Low levels of a cored Dehnen halo, bounded by tangent power laws

In the continuum in three dimensions, H = −½∇² + V(r) (ħ = 1, unit mass), with V(r) = −0.5(1 + 2r)/(1 + r)². A level (n,ℓ) has n radial nodes and angular momentum ℓ. Bound (0,0), (0,1), (0,2), (1,1), (2,0), (1,2), (0,4), (1,3) and (3,0), with errors relative to each level's binding energy.

Bounds are rounded outwards (lower ones down, upper ones up). Errors and gaps come from the printed numbers.

Here V′ = r/(1 + r)³ is positive, and V″ = −(2r − 1)/(1 + r)⁴. If V is a convex function of h(r), each tangent c + a h lies below V and bounds every level from below, by min–max. Concavity gives upper bounds. Any contact radius t is valid. The tables round the best t, and give the tangent's a and c, the level in the potential a h, and the bound that results. Errors are measured from the middle of the node count's intervals, in the last table.

For h = −1/r, rV″ + 2V′ = 3r/(1 + r)⁴ is positive, so V is convex in h. Then a = t³/(1 + t)³ and c = −0.5(1 + 3t)/(1 + t)³. The Coulomb levels give E ≥ c − 0.5a²/N², with N = n + ℓ + 1. This is best where t³V′ = t⁴/(1 + t)³ equals N².
level | N | t | a | c | level of a h | lower | error
(0,0) | 1 | 2.6 | 0.3767 | −0.0943 | −0.0710 | −0.166 | 17%
(0,1) | 2 | 6.2 | 0.6385 | −0.02626 | −0.05096 | −0.0773 | 7.1%
(0,2) | 3 | 11.5 | 0.7787 | −0.00909 | −0.03369 | −0.0428 | 3.3%
(1,1) | 3 | 11.5 | 0.7787 | −0.00909 | −0.03369 | −0.0428 | 13%
(2,0) | 3 | 11.5 | 0.7787 | −0.00909 | −0.03369 | −0.0428 | 30%
(1,2) | 4 | 18.7 | 0.8553 | −0.00373 | −0.02286 | −0.0266 | 6.5%
(0,4) | 5 | 28 | 0.90008 | −0.001743 | −0.016203 | −0.01795 | 1.0%
(1,3) | 5 | 28 | 0.90008 | −0.001743 | −0.016203 | −0.01795 | 3.7%
(3,0) | 4 | 18.7 | 0.8553 | −0.00373 | −0.02286 | −0.0266 | 28%

For h = r², rV″ − V′ = −3r²/(1 + r)⁴ is negative, so V is concave in h. Then a = 0.5/(1 + t)³ and c = −0.5(1 + 3t + 3t²)/(1 + t)³. The oscillator gives E ≤ c + M√(0.5a), with M = 4n + 2ℓ + 3. This is best where t³V′ = t⁴/(1 + t)³ equals 0.25M².
level | M | t | a | c | level of a h | upper | error
(0,0) | 3 | 4.2 | 0.003556 | −0.2365 | 0.1265 | −0.110 | 22%
(0,1) | 5 | 8.7 | 0.0005478 | −0.13924 | 0.08275 | −0.0564 | 22%
(0,2) | 7 | 14.9 | 0.00012439 | −0.08853 | 0.05520 | −0.0333 | 20%
(1,1) | 9 | 23 | 0.00003617 | −0.05993 | 0.03827 | −0.0216 | 43%
(2,0) | 11 | 33 | 0.00001272 | −0.04283 | 0.02774 | −0.0150 | 54%
(1,2) | 11 | 33 | 0.00001272 | −0.04283 | 0.02774 | −0.0150 | 40%
(0,4) | 11 | 33 | 0.00001272 | −0.04283 | 0.02774 | −0.0150 | 16%
(1,3) | 13 | 45 | 5.137×10⁻⁶ | −0.03190 | 0.02083 | −0.0110 | 36%
(3,0) | 15 | 59 | 2.315×10⁻⁶ | −0.02459 | 0.01614 | −0.0084 | 60%

A validated node count gives the true levels. They are shown with the gap between the best bounds above, the uncertified mean radius, and the local power 1 + rV″/V′ there:
level | E between | envelope gap | ⟨r⟩ | power
(0,0) | −0.1417 and −0.1416 | 40% | 3.95 | −0.39
(0,1) | −0.07220 and −0.07219 | 29% | 7.94 | −0.66
(0,2) | −0.04142 and −0.04141 | 23% | 13.6 | −0.79
(1,1) | −0.03783 and −0.03782 | 56% | 17.4 | −0.84
(2,0) | −0.03282 and −0.03281 | 85% | 21.4 | −0.87
(1,2) | −0.02497 and −0.02496 | 46% | 25.6 | −0.89
(0,4) | −0.017769 and −0.017768 | 17% | 30.7 | −0.91
(1,3) | −0.017317 and −0.017316 | 40% | 35.8 | −0.92
(3,0) | −0.02078 and −0.02077 | 88% | 34.7 | −0.92

Of the eight steps between these levels in order of energy, the envelopes prove (0,0) < (0,1) and (0,1) < (0,2). Convexity in −1/r itself (Baumgartner–Grosse–Martin) puts (1,1) above (0,2), (2,0) above (1,1) and (1,3) above (0,4), in fact by 0.0036, 0.0050 and 0.00045. Concavity in r² puts (2,0) below (1,2) and (1,2) below (0,4), in fact by 0.0079 and 0.0072.